Bottom of the lowest band, from local energies, in a body-centred tetragonal lattice with space group I4/mmm

A particle in the infinite continuum has H = −∇² + V, where

V = −2 C₁
C₁ = cos x cos z + cos y cos z

The coordinates are the phases bᵢ·r of the conventional cell's reciprocal basis, so ∇² = ∂x² + ∂y² + 0.25∂z², with energies in units of ħ²b₁²/2m. Reciprocal vectors G = (h, j, l) have integer entries with h + j + l even, and |G|² = h² + j² + 0.25l². Bound the least energy E₀, which is measured from V's mean.

Bounds are rounded outwards (lower ones down, upper ones up). Percentages come from the printed numbers.

Term by term, V ≥ v = −(2×2) = −4. To improve on E₀ ≥ −4, write H = (∇ + ∇S)†·(∇ + ∇S) + ε, with S real and periodic. Here ε = V + ∇²S − |∇S|² is the local energy of exp(−S). The first term is nonnegative and annihilates exp(−S), so min ε ≤ E₀ ≤ max ε (Barta).

Build S from C₁. Each symmetrized wave C below has −∇²C = tC, so its coefficient in ∇Cᵢ·∇Cⱼ is that in CᵢCⱼ times (tᵢ + tⱼ − t)/2.

wave | t | size at most
C₁ | 1.25 | 2
C₂ = cos 2z | 1 | 1
C₃ = cos x cos y | 2 | 1
C₄ = cos x cos y cos 2z | 3 | 1
C₅ = cos 2x + cos 2y | 4 | 2
C₆ = cos 2x cos 2z + cos 2y cos 2z | 5 | 2

C₁² = 1/2 + (1/2) C₂ + C₃ + C₄ + (1/4) C₅ + (1/4) C₆, so |∇C₁|² = 5/8 + (3/8) C₂ + (1/4) C₃ − (1/4) C₄ − (3/16) C₅ − (5/16) C₆

For S = s₁C₁, ε has mean −0.625 s₁², and its terms include C₁ times −2 − 1.25 s₁.

The coefficient −1.6 would make ∇²S cancel V. Tuned for a term-by-term estimate, S = −0.5 C₁ gives
ε = −0.15625 − 1.375 C₁ − 0.09375 C₂ − 0.0625 C₃ + 0.0625 C₄ + 0.046875 C₅ + 0.078125 C₆.
The waves add up to at most 3.219 in size, so E₀ ≥ −3.38.

Tuned for the true minimum, S = −0.83 C₁ gives
ε = −0.4305625 − 0.9625 C₁ − 0.2583375 C₂ − 0.172225 C₃ + 0.172225 C₄ + 0.12916875 C₅ + 0.21528125 C₆.
Subdivision proves −2.06 ≤ ε ≤ 2.0 everywhere.

Since min ε is concave in S, it can be maximized numerically, and then proved by subdivision. The listed waves join S in order of their terms' sizes in the last ε above. The shortfall is measured from the upper end of −1.5584 ≤ E₀ ≤ −1.5583, which Ritz's method and a Schur complement give in 874 fully symmetric functions (the ground state is positive, so it has that symmetry).

waves in S | rounded coefficient of C₁ | E₀ ≥ | relative shortfall | time
C₁ | −0.83 | −2.051 | 32% | 55 ms
+ C₂, C₆ | −1.1 | −1.718 | 10% | 0.4 s
+ C₃, C₄, C₅ | −1.1 | −1.683 | 8.0% | 1.9 s
+ 6 more from the previous row's ε | −1.2 | −1.603 | 2.9% | 0.8 s
+ 12 more from the previous row's ε | −1.3 | −1.579 | 1.3% | 1.1 s

Add one wave to C₁ and optimize again. C₂ with a rounded coefficient of −0.16 gives E₀ ≥ −1.899 (removing 31% of the shortfall), C₃ with 0.19 gives −2.009 (8.5%), C₄ with −0.16 gives −2.013 (7.7%), C₅ with 0.038 gives −1.873 (36%) and C₆ with 0.051 gives −1.835 (44%).

Second-order perturbation theory gives −2²×(1/2)/1.25 ≈ −1.600, which is provably too low, by about 2.7% of |E₀|.